Density-matrix conditions for 1-phenylbutadiene in the Hubbard model

The molecule is C₁₀H₁₀, with the SMILES C=CC=Cc1ccccc1. Its 10 carbons, numbered in that order, have one π orbital each, and the 10 bonds are 1–2–…–10 and 5–10. The Hamiltonian is H = −t Σ hᵢⱼ + U Σ nᵢ↑nᵢ↓, where hᵢⱼ = Σσ (c†ᵢσ cⱼσ + h.c.) hops along a bond. Here t = 1 and U = 2, so energies are in units of t.

We bound E₀, the lowest energy of this finite lattice model with 10 π electrons and any spin, by minimizing ⟨H⟩ under conditions that every two-electron density matrix obeys. The dual solutions are verified in interval arithmetic.

Bounds are rounded outwards (lower ones down, upper ones up, after a tiny safety margin that can shift even round values). Gaps, gains and their percentages come from the printed numbers.

The Hückel levels are ±2.154, ±1.650, ±1.188, ±1 and ±0.474, so 10 free electrons close a shell below a gap of 0.948. The best determinant found, which breaks spin symmetry with |n↑ − n↓| up to 0.46, gives E₀ ≤ −7.9491 and a Lanczos vector of spin 0 over 63,504 determinants gives E₀ ≤ −8.6883, a correlation energy of 0.7392.

Averaged over spin rotations and the symmetry (6↔10, 7↔9), the one- and two-electron density matrices have 1526 distinct entries, which fix ⟨H⟩ and are tied by ⟨Σnᵢ⟩ = 10 and ⟨c†c(Σnᵢ − 10)⟩ = 0. Condition D asks for ⟨A†A⟩ ≥ 0 for every combination A of products cc, which gives blocks of 55 singlet and 45 triplet pairs. Alone, it lets all 45 electron pairs take the ground state of two electrons with the one-body terms divided by 9. That energy is at least −0.4363 for a singlet and −0.4228 for a triplet, so E₀ ≥ 45×(−0.4363) = −19.6335. This puts 8.64 electrons in one orbital.

Q does the same for c†c†, and G for c†c less a constant, with 100 charge and 100 spin operators. T1 and T2 ask for ⟨A†A + AA†⟩ ≥ 0 with A made of ccc or of c†cc, in which three-electron terms cancel. Here their terms lie on at most two atoms or on one of the 11 connected triples. Symmetry splits the blocks further.

conditions | largest block | seconds | E₀ ≥ | gap/correlation energy
DQ | 39 | 1.9 | −10.174 | 201%
DG | 68 | 6.2 | −8.849 | 22%
DQG | 68 | 7.2 | −8.8139 | 17%
DQG + T1 | 74 | 7.9 | −8.7638 | 10%
DQG + T2 terms within a bond | 68 | 9.0 | −8.8139 | 17%
DQG + T2 terms on any two atoms | 188 | 12 | −8.7652 | 10%
DQG + T1 + T2 | 230 | 20 | −8.7215 | 4.5%

The optima found violate the missing conditions by these lowest eigenvalues, for A with a unit vector of coefficients over distinct products of spin orbitals.

optimum | Q (singlet, triplet) | G (charge, spin) | T1 (spin ½, 3/2) | T2 (spin ½, 3/2)
D | −3.7, −3.7 | −9.1, −35 | −3.0, −2.0 | −16, −15
DQ | imposed | −0.42, −0.42 | −0.092, −0.038 | −0.43, −0.34
DG | −0.047, −0.0062 | imposed | −0.018, −0.0022 | −0.026, −0.010
DQG | imposed | imposed | −0.0061, −0.0020 | −0.0097, −0.0080
DQG + T1 | imposed | imposed | imposed | −0.0081, −0.0080

A most violated T2 operator at the DQG optimum has 24%, 72% and 4% of its weight on one, two and three atoms. Of the 0.0924 that T1 and T2 gain together, T1 alone brings 54% and T2 within bonds 0%. Taking one block out of DQG lowers its unrounded bound by 0.209 for G's spin block, 0.103 for G's charge block, 0.025 for D's singlets and 0.025 for Q's singlets, and by under 0.001 for D's triplets or Q's triplets. Some of the uncertified optimal moments compare with the symmetry-averaged trial state's as follows.

moment | DQ | DQG | all five | trial state
⟨n₁↑n₁↓⟩ | 0.084 | 0.135 | 0.139 | 0.141
⟨n₂↑n₂↓⟩ | 0.084 | 0.162 | 0.166 | 0.167
⟨n₃↑n₃↓⟩ | 0.087 | 0.159 | 0.168 | 0.170
⟨n₄↑n₄↓⟩ | 0.088 | 0.156 | 0.164 | 0.167
⟨n₅↑n₅↓⟩ | 0.092 | 0.175 | 0.190 | 0.195
⟨h₁₂⟩ | 1.660 | 1.572 | 1.592 | 1.607
⟨h₂₃⟩ | 0.806 | 0.919 | 0.895 | 0.879
⟨h₃₄⟩ | 1.536 | 1.451 | 1.483 | 1.504
⟨h₄₅⟩ | 0.752 | 0.850 | 0.829 | 0.804
⟨h₅₆⟩ | 1.124 | 1.127 | 1.149 | 1.158
⟨S₁·S₂⟩ | −0.903 | −0.426 | −0.426 | −0.431
⟨S₂·S₃⟩ | −0.245 | −0.154 | −0.134 | −0.124
⟨S₃·S₄⟩ | −0.786 | −0.352 | −0.359 | −0.365
⟨S₄·S₅⟩ | −0.210 | −0.132 | −0.107 | −0.094
natural occupation 4 | 1.925 | 1.922 | 1.928 | 1.934
natural occupation 5 | 1.925 | 1.838 | 1.849 | 1.865
natural occupation 6 | 0.075 | 0.162 | 0.151 | 0.135
natural occupation 7 | 0.075 | 0.078 | 0.072 | 0.066

As U varies, the first three rungs give these lower bounds.

U | best determinant | trial spin | E₀ ≤ | DQ | DG | DQG | last gap/correlation energy
−4 | −24.683 | 0 | −25.920 | −180.001 | −26.377 | −26.295 | 30%
1 | −10.432 | 0 | −10.620 | −11.225 | −10.663 | −10.653 | 18%
2 | −7.9491 | 0 | −8.6883 | −10.174 | −8.849 | −8.8139 | 17%
4 | −4.683 | 0 | −5.920 | −8.766 | −6.364 | −6.296 | 30%
8 | −2.457 | 0 | −3.340 | −7.078 | −3.930 | −3.870 | 60%
16 | −1.244 | 0 | −1.734 | −5.297 | −2.184 | −2.154 | 86%